A lower bound from overlapping impurity models for a 12-site piece of the triangular lattice in the Hubbard model

The sites, with one orbital each, lie on a triangular grid:

   1
 2   3   4   5
   6       7   8
     9  10
  11  12

The 18 nearest-neighbour bonds are 1–2–3–4–5, 7–8, 9–10, 11–12, 1–3, 2–6, 3–6, 4–7, 5–7, 5–8, 6–9, 7–10, 9–11, 9–12 and 10–12. The Hamiltonian is H = −t Σ hᵢⱼ + U Σ nᵢ↑nᵢ↓, where hᵢⱼ = Σσ (c†ᵢσ cⱼσ + h.c.) hops along a bond. Here t = 1 and U = 2, so energies are in units of t.

We bound E₀, the lowest energy of this finite lattice model with eight electrons, by writing H as small impurity models plus free electrons.

Bounds are rounded outwards (lower ones down, upper ones up). Gaps and their percentages come from the printed numbers.

The one-electron levels are −3.133, −2.461 (twice), −0.239 (twice), −0.140, 1 (three times), 1.700 (twice) and 2.273, so eight free electrons leave an open shell, with two in the two orbitals at −0.239. The best determinant found, with Sᶻ = 1, gives −14.180 and a Lanczos vector of spin 1 over 245,025 determinants gives E₀ ≤ −14.539. The difference, 0.359, serves as the correlation energy.

Let P be the spin-summed density matrix of free electrons at a temperature τ. For τ = 0.5, the best of seven tried for single sites, the chemical potential is −0.62 and the occupations, each rounded from its full value, are 1.99, 1.95 (×2), 0.64 (×2), 0.56, 0.08 (×3), 0.02 (×2) and 0.01. In P, site i is tied to just one other orbital, its bath fᵢ ∝ Σ Pᵢⱼcⱼ over j ≠ i. Since 2n↑n↓ = (n − 1)² + (n − 1), we take from H, for each site, the two-orbital piece (nᵢ − 1)² − vΣσ(c†ᵢσfᵢσ + h.c.) + a(nᵢ − 1) + b(Σσ f†ᵢσfᵢσ − 1), with fᵢ normalized. What remains has no interaction, and the lowest energies of all the parts add up to a lower bound, although the fᵢ overlap. A piece's lowest energy is taken over all electron numbers. Below, fᵢ is row i of 100P, rounded and without its smallest entries, for the first of the equivalent sites; v, a and b are tuned; and the slack is the piece's mean in the symmetry-averaged trial state less its bound.

sites | fᵢ ∝ | v | a | b | energy ≥ | slack
1, 8, 11 | 47c₂ + 45c₃ + 11c₆ − 7c₉ + 5c₄ − 4c₅ − 3c₇ | 0.11 | 0.95 | 0.05 | −0.1214 | 0.102
2, 5, 12 | 53c₃ + 47c₁ + 44c₆ − 6c₇ − 5c₅ + 5c₉ − 5c₁₂ − 4c₁₀ − 4c₁₁ | 0.56 | 0.65 | −0.39 | −0.9225 | 0.071
3, 7, 9 | 53c₂ + 45c₁ + 41c₆ + 35c₄ − 7c₈ − 7c₁₀ − 6c₁₂ + 5c₅ − 3c₁₁ | 0.63 | 0.47 | −0.5 | −1.0209 | 0.077
4, 6, 10 | 44c₅ + 41c₇ + 35c₃ + 11c₈ − 7c₉ + 5c₁ − 4c₁₂ | 0.13 | 0.83 | −0.01 | −0.1327 | 0.138

The 12 pieces add up to at least −6.5925. H's one-body matrix less theirs has eigenvalues e = −2.0426, −1.3098 (twice), −1.0569 (three times), −0.2036, −0.1696 (twice), 0.5434 (twice) and 1.1390, and the remainder is Σ e(n − 1) over those orbitals, plus (U/2)(8 − 12) = −4. With 8 electrons Σ e(n − 1) is at least −5.289, so E₀ ≥ −4 − 5.289 − 6.5925 = −15.8815. The 12 pieces' slacks add up to 1.164, which is 87% of the 1.3425 between this and the upper bound.

With P unrounded, τ sets how far the baths reach. A piece can also be a bond with its baths (orthogonalized to it and each other), any one-body terms and tuned shares of U. Each bound is found and verified in about 0.08 s for sites and 0.8 s for bonds, and gaps are shares of the correlation energy.

τ | neighbours' share of Σ Pᵢⱼ², i ≠ j | E₀ ≥ from 12 sites | gap | E₀ ≥ from 18 bonds | gap
0.1 | 96% | −15.935 | 389% | −15.100 | 156%
0.2 | 96% | −15.879 | 373% | −15.091 | 154%
0.3 | 97% | −15.864 | 369% | −15.081 | 151%
0.5 | 97% | −15.835 | 361% | −15.063 | 146%
0.7 | 97% | −15.844 | 364% | −15.058 | 145%
1 | 98% | −15.897 | 378% | −15.069 | 148%
2 | 99% | −15.978 | 401% | −15.118 | 161%

At τ = 0.7, the 27 connected triples with their baths (up to six orbitals, 39 s) give E₀ ≥ −14.739, a gap of 56%. Without baths, the bounds and gaps are −16.586 (570%) for sites, −16.337 (501%) for bonds, −16.019 (412%) for triples and −15.359 (228%) for connected sets of four. At best, −14.739 ≤ E₀ ≤ −14.539. At other U, the best of those temperatures give:

U | best determinant | E₀ ≤ | τ | E₀ ≥ from sites | gap | τ | E₀ ≥ from bonds | gap
0.5 | −15.9749 | −15.9989 | 0.5 | −16.3702 | 1547% | 0.5 | −16.1430 | 600%
1 | −15.370 | −15.464 | 0.5 | −16.171 | 752% | 0.5 | −15.747 | 301%
4 | −12.028 | −13.168 | 0.5 | −15.351 | 191% | 1 | −14.057 | 78%
8 | −9.089 | −11.619 | 2 | −14.672 | 121% | 1 | −12.991 | 54%